Bottom of the lowest band, from local energies, in a simple cubic lattice with space group Pm3̄n

A particle in the infinite continuum has H = −∇² + V, where

V = 0.8 C₁ + 0.6 C₂ + C₃
C₁ = cos 2x + cos 2y + cos 2z
C₂ = cos 2x cos y − cos 2x cos z + cyclic
C₃ = cos 2x cos y cos z + cyclic

Lengths are in units of a/2π and energies of (2πħ/a)²/2m, for a cube of side a. Reciprocal vectors G = (h, j, l) have integer entries, and |G|² = h² + j² + l². Bound the least energy E₀, which is measured from V's mean. “+ cyclic” adds the two images, under x → y → z → x, of all the terms before it in its sum.

Bounds are rounded outwards (lower ones down, upper ones up). Percentages come from the printed numbers.

Term by term V ≥ −(0.8×3 + 0.6×6 + 1×3) = −9, and subdividing the cell proves V ≥ v = −2.41. To improve on E₀ ≥ −2.41, write H = (∇ + ∇S)†·(∇ + ∇S) + ε, with S real and periodic. Here ε = V + ∇²S − |∇S|² is the local energy of exp(−S). The first term is nonnegative and annihilates exp(−S), so min ε ≤ E₀ ≤ max ε (Barta).

Build S from C₁, C₂ and C₃. Each symmetrized wave C below has −∇²C = tC, so its coefficient in ∇Cᵢ·∇Cⱼ is that in CᵢCⱼ times (tᵢ + tⱼ − t)/2.

wave | t | size at most
C₁ | 4 | 3
C₂ | 5 | 6
C₃ | 6 | 3
C₄ = cos(x + y) + cos(x − y) + cyclic | 2 | 6
C₅ = cos(2x + 2y) + cos(2x − 2y) + cyclic | 8 | 6
C₆ = cos 3x cos y + cos 3x cos z + cyclic | 10 | 6
C₇ = cos 2x cos 2y cos 2z | 12 | 1
C₈ = cos 3x cos 2y − cos 3x cos 2z + cyclic | 13 | 6
C₉ = cos 3x cos 2y cos z + cos 3x cos y cos 2z + cyclic | 14 | 6
C₁₀ = cos 4x + cos 4y + cos 4z | 16 | 3
C₁₁ = cos 4x cos y − cos 4x cos z + cyclic | 17 | 6
C₁₂ = cos 4x cos y cos z + cyclic | 18 | 3
C₁₃ = cos(3x + 3y) + cos(3x − 3y) + cyclic | 18 | 6
C₁₄ = cos 4x cos 2y + cos 4x cos 2z + cyclic | 20 | 6
C₁₅ = cos 4x cos 2y cos z − cos 4x cos y cos 2z + cyclic | 21 | 6
C₁₆ = cos 3x cos 3y cos 2z + cyclic | 22 | 3
C₁₇ = cos 4x cos 2y cos 2z + cyclic | 24 | 3

C₁² = 3/2 + C₅ + (1/2) C₁₀, so |∇C₁|² = 6 − 2 C₁₀
C₁C₂ = (1/2) C₂ − (1/2) C₈ + (1/2) C₁₁, so ∇C₁·∇C₂ = C₂ + C₈ − 2 C₁₁
C₁C₃ = (1/4) C₄ + C₃ + (1/2) C₉ + (1/2) C₁₂, so ∇C₁·∇C₃ = C₄ + 2 C₃ − C₉ − 2 C₁₂
C₂² = 3/2 − (3/4) C₄ + (1/2) C₁ + 2 C₃ − (1/2) C₅ − (1/2) C₆ − 3 C₇ + C₉ + (1/2) C₁₀ − C₁₂ − (1/4) C₁₃ + (1/4) C₁₄, so |∇C₂|² = 15/2 − 3 C₄ + (3/2) C₁ + 4 C₃ − (1/2) C₅ + 3 C₇ − 2 C₉ − (3/2) C₁₀ + 4 C₁₂ + C₁₃ − (5/4) C₁₄
C₂C₃ = (1/2) C₂ − (1/4) C₈ − (1/4) C₁₁ + (1/4) C₁₅, so ∇C₂·∇C₃ = (3/2) C₂ + (1/4) C₈ + (3/4) C₁₁ − (5/4) C₁₅
C₃² = 3/8 + (1/8) C₄ + (1/4) C₁ + (1/4) C₃ + (1/16) C₅ + (1/4) C₆ + (1/4) C₉ + (1/8) C₁₀ + (1/8) C₁₃ + (1/8) C₁₄ + (1/4) C₁₆ + (1/8) C₁₇, so |∇C₃|² = 9/4 + (5/8) C₄ + C₁ + (3/4) C₃ + (1/8) C₅ + (1/4) C₆ − (1/4) C₉ − (1/4) C₁₀ − (3/8) C₁₃ − (1/2) C₁₄ − (5/4) C₁₆ − (3/4) C₁₇

For S = s₁C₁ + s₂C₂ + s₃C₃, ε has mean −6 s₁² − 7.5 s₂² − 2.25 s₃², and its terms include C₁ times 0.8 − 4 s₁ − 1.5 s₂² − s₃², C₂ times 0.6 − 5 s₂ − 2 s₁s₂ − 3 s₂s₃ and C₃ times 1 − 6 s₃ − 4 s₁s₃ − 4 s₂² − 0.75 s₃².

The coefficients 0.2, 0.12 and 1/6 would make ∇²S cancel V. Tuned for a term-by-term estimate, S = 0.19 C₁ + 0.1 C₂ + 0.14 C₃ gives
ε = −0.3357 + 0.0054 C₁ + 0.02 C₂ − 0.0011 C₃ − 0.03545 C₄ + 0.00255 C₅ − 0.0049 C₆ − 0.03 C₇ − 0.045 C₈ + 0.0781 C₉ + 0.0921 C₁₀ + 0.055 C₁₁ + 0.0664 C₁₂ − 0.00265 C₁₃ + 0.0223 C₁₄ + 0.035 C₁₅ + 0.0245 C₁₆ + 0.0147 C₁₇.
The waves add up to at most 2.4483 in size, so E₀ ≥ −2.784, which is no better than v.

Tuned for the true minimum, S = 0.15 C₁ + 0.07 C₂ + 0.13 C₃ gives
ε = −0.209775 + 0.17575 C₁ + 0.2017 C₂ + 0.109725 C₃ − 0.0348625 C₄ + 0.0003375 C₅ − 0.004225 C₆ − 0.0147 C₇ − 0.02555 C₈ + 0.053025 C₉ + 0.056575 C₁₀ + 0.02835 C₁₁ + 0.0584 C₁₂ + 0.0014375 C₁₃ + 0.014575 C₁₄ + 0.02275 C₁₅ + 0.021125 C₁₆ + 0.012675 C₁₇.
At (π/2, π/2, π/2), ε ≈ −0.600, and subdivision proves −0.604 ≤ ε ≤ 1.43 everywhere.

Since min ε is concave in S, it can be maximized numerically, and then proved by subdivision. The listed waves join S in order of their terms' sizes in the last ε above. The shortfall is measured from the upper end of −0.3315 ≤ E₀ ≤ −0.3314, which Ritz's method and a Schur complement give in 712 fully symmetric functions (the ground state is positive, so it has that symmetry).

waves in S | rounded coefficients of C₁, C₂, C₃ | E₀ ≥ | relative shortfall | time
C₁, C₂ and C₃ | 0.15, 0.070, 0.13 | −0.589 | 78% | 0.4 s
+ C₄, C₉ | 0.16, 0.081, 0.12 | −0.528 | 59% | 5.9 s
+ C₁₀, C₁₁, C₁₂ | 0.18, 0.091, 0.13 | −0.392 | 18% | 0.6 s
+ C₈, C₁₄, C₁₅, C₁₆, C₁₇ | 0.18, 0.096, 0.13 | −0.358 | 8.0% | 0.7 s
+ C₅, C₆, C₇, C₁₃ | 0.18, 0.096, 0.13 | −0.354 | 6.8% | 0.8 s

Add one wave to C₁, C₂ and C₃ and optimize again, for six of the 14 others. C₄ with a rounded coefficient of −0.0095 gives E₀ ≥ −0.529 (removing 23% of the shortfall), C₉ with −0.0069 gives −0.574 (5.8%), C₁₀ with 0.0040 gives −0.480 (42%) and C₁₂ with 0.0053 gives −0.498 (35%). C₈ and C₁₁ each remove little or nothing.

Second-order perturbation theory gives −0.8²×(3/2)/4 − 0.6²×(3/2)/5 − 1²×(3/8)/6 ≈ −0.4105, which is provably too low, by about 24% of |E₀|.